Temple's bound with a proved gap for a 15-site piece of the square lattice in the Hubbard model

The sites, with one orbital each, lie on a square grid:

 1   2   3       4   5
 6   7   8   9  10  11
        12  13
        14  15

The 19 nearest-neighbour bonds are 1–2–3, 4–5, 6–7–8–9–10–11, 12–13, 14–15, 1–6, 2–7, 3–8, 4–10, 5–11, 8–12, 9–13, 12–14 and 13–15. The Hamiltonian is H = −t Σ hᵢⱼ + U Σ nᵢ↑nᵢ↓, where hᵢⱼ = Σσ (c†ᵢσ cⱼσ + h.c.) hops along a bond. Here t = 1 and U = 3, so energies are in units of t.

With four electrons and total spin 0, this finite lattice model has 4,200 multiplets, with energies E₀ ≤ E₁ ≤ …. We bound E₀ from both sides, using only products of the Hamiltonian with vectors.

Bounds are rounded outwards: lower ones (including Temple's ρ) down, and upper ones (the mean energies) up. Differences and percentages come from the printed numbers.

Temple's inequality says that a state with mean energy m and variance σ² gives E₀ ≥ m − σ²/(ρ − m), provided that m < ρ ≤ E₁. It follows from ⟨(H − E₀)(H − ρ)⟩ ≥ 0. A Ritz value for E₁ is an upper bound, so it can't serve as ρ. But the repulsion is positive, so no level Eⱼ falls as U grows, and at U = 0 all are known. The one-electron levels are ±2.7817, ±2.2147, ±2.0180, ±1.1953, ±0.7900, ±0.4819 and 0 (three times). Listing their occupations from the lowest up, the free singlets begin:

level | occupations | energy
E₀ | 22 | −9.9928
E₁ | 211 | −9.7961
E₂ | 202 | −9.5994
E₃ | 121 | −9.2291
E₄ | 112 | −9.0324
E₅ | 2101 | −8.9734

The free E₁ gives ρ = −9.797, but at U = 3 the best trial state has m = −9.4267381, which is above it. So start from E₃ ≥ −9.230 and raise U in steps, with the start and the steps planned from the numerical low spectrum up to the final U. Eⱼ ≥ x means that at most j levels lie below x, so finding i of them in a window under x leaves at most j − i below the window, there and at all larger U. Residuals verify each value to 10⁻⁴ (0.03 s in all, without the planning).

U | known | eigenvalues found below that | conclusion
1.45 | E₃ ≥ −9.230 | −9.2345 | E₂ ≥ −9.235
2.3 | E₂ ≥ −9.235 | −9.24691 | E₁ ≥ −9.248

So ρ = −9.248 is valid at U = 3, whereas such a chain from E₂ is estimated to end near −9.61. The trial states are Lanczos vectors grown from the free ground singlet, which has Σ⟨nᵢ↑nᵢ↓⟩ = 0.0145 + 0.0499 + 0.0129 + 2×0.0058 + 2×0.0035 + 0.0136 + 0.0502 + 0.0492 + 0.0318 + 0.0234 + 0.0210 + 0.0277 + 0.0045 = 0.3173, and so m ≈ −9.9928 + 3×0.3173. The tridiagonal matrix begins with −9.04, −1.08, −0.74, 3.78, 0.08 on its diagonal and 1.52, 3.00, 5.53, 6.23 beside it. Lehmann's bound is Temple's for the vector of the same Krylov space that makes it highest. Widths are shares of the 0.387 that m gains in all.

Lanczos steps | m ≥ E₀ | σ² | ρ − m | Temple | width | Lehmann | width
0 | −9.040 | 2.30 | −0.208 | no bound | – | no bound | –
1 | −9.320 | 0.295 | 0.072 | −13.5 | 1080% | −13.1 | 977%
2 | −9.359 | 0.155 | 0.111 | −10.76 | 362% | −10.28 | 238%
3 | −9.375 | 0.0711 | 0.127 | −9.94 | 146% | −9.71 | 87%
4 | −9.389 | 0.0669 | 0.141 | −9.87 | 124% | −9.58 | 49%
6 | −9.409 | 0.0393 | 0.161 | −9.66 | 65% | −9.480 | 18%
8 | −9.4199 | 0.0167 | 0.1719 | −9.518 | 25% | −9.449 | 7.5%
10 | −9.424 | 0.00592 | 0.176 | −9.458 | 8.8% | −9.436 | 3.1%
12 | −9.4257 | 0.00176 | 0.1777 | −9.4357 | 2.6% | −9.4296 | 1.0%
15 | −9.42639 | 0.000701 | 0.17839 | −9.4304 | 1.0% | −9.42739 | 0.26%
20 | −9.42670 | 0.000123 | 0.17870 | −9.42739 | 0.18% | −9.42685 | 0.039%
25 | −9.4267381 | 0.00000553 | 0.1787381 | −9.426770 | 0.0082% | −9.426751 | 0.0033%

Taking E₀ ≈ −9.4267381, after eight steps the upper bound is off by 0.0068 and Temple's by 0.091. The inequality allows the admixed states to sit at ρ, 0.179 above E₀, while their typical excitation energy σ²/(m − E₀) is 0.0167/0.0068 ≈ 2.5. The numerical E₁ ≈ −9.147 in place of ρ would narrow Temple's last bracket by a factor of 1.57. Temple's last bound is −9.426770, and Lehmann's best gives −9.426751 ≤ E₀ ≤ −9.4267381. This singlet is nondegenerate, with the next at least 0.1787381 higher.